Gap of the AKLT model on a decorated cubic lattice

Put a spin 3 on each vertex of degree 6 of the cubic lattice (the hubs), and 3 spins 1 along each edge. H sums, over neighbouring pairs, the projector on their highest total spin. Its unique ground state Ω has one spin-½ singlet on each bond. Bound the gap Δ on all large tori.

All bounds and ranges are rounded outwards (lower limits down, upper ones up). The percentage width comes from the printed bounds.

A star is a hub with ℓ sites on each leg. Its zero-energy states are labelled by a free spin ½ at the end of each leg. Their Gram matrix is the hub's symmetrizer, with each site multiplying its leg's σᶻ by −1/3 and σˣ, σʸ by −1/3. Normalized to mean 1, it has the eigenvalues
ℓ = 1: 512/729 (×5), 1792/2187 (×27), 3968/3645 (×25), 8128/5103 (×7)
ℓ = 2: 0.9634 (×5), 0.9795 (×27), 1.012 (×25), 1.062 (×7)

Neighbouring stars share 2ℓ − 3 sites. Let δ be the cosine of the least nonzero angle between their zero-energy spaces, which such Gram matrices determine. The projectors P on the stars' excited states obey {P,P′} ≥ −δ(P + P′), and other pairs commute. So ΣP has a gap of at least 1 − 6δ:
ℓ | shared sites b | (1/3)ᵇ, for comparison | δ ≤ | 1 − 6δ ≥ | seconds, including any work on the star's gap below
2 | 1 | 0.333 | 0.366 | −1.196 | 17
3 | 3 | 0.0370 | 0.0399 | 0.76 | 22

The star with ℓ = 1 can be diagonalized. Its lowest sectors:
Sᶻ | states | zero modes | next level ≥
0 | 673 | 20 | 0.0664
1 | 644 | 15 | 0.0664
2 | 560 | 6 | 0.0664
3 | 435 | 1 | 0.0664
4 | 294 | 0 | 0.0664
5 | 168 | 0 | 0.3641
Longer legs are glued on one at a time, each sharing one site with the star. Parts with gaps e and e′, whose zero-energy spaces meet at cosine d, have a joint gap of at least [e + e′ − √((e − e′)² + 4ee′d²)]/2. A star's terms add up to at least eP, and no bond lies in more than two stars, so H ≥ (e/2)ΣP.
For ℓ = 3, a leg has e′ ≥ 0.4999. The steps have d ≤ 0.509, 0.495, 0.478, 0.457, 0.432, 0.393 and leave e ≥ 0.0473, 0.0348, 0.0264, 0.0206, 0.0166, 0.0139. So Δ ≥ 0.0139 × 0.76/2 ≥ 0.00528.

Upper bound. Act on Ω with Σ(−1)ⁱuᵢOᵢ over the spins 1 of one edge, which by symmetry gives a state orthogonal to it. On that edge and its two hubs, Ω is an unknown mixture within 36 zero-energy states, so the trial energy lies between the extreme eigenvalues of a problem of that size. Where O = Sᶻ and S⁺ share a u, only the better is listed:
O | u | trial energy
S⁺ | 1, 1, 1 | 0.351 to 0.529
S⁺ | 5, −1, 5 | 0.29 to 0.523

So the model is gapped, with 0.00528 ≤ Δ ≤ 0.523, a width of 99% of the upper bound.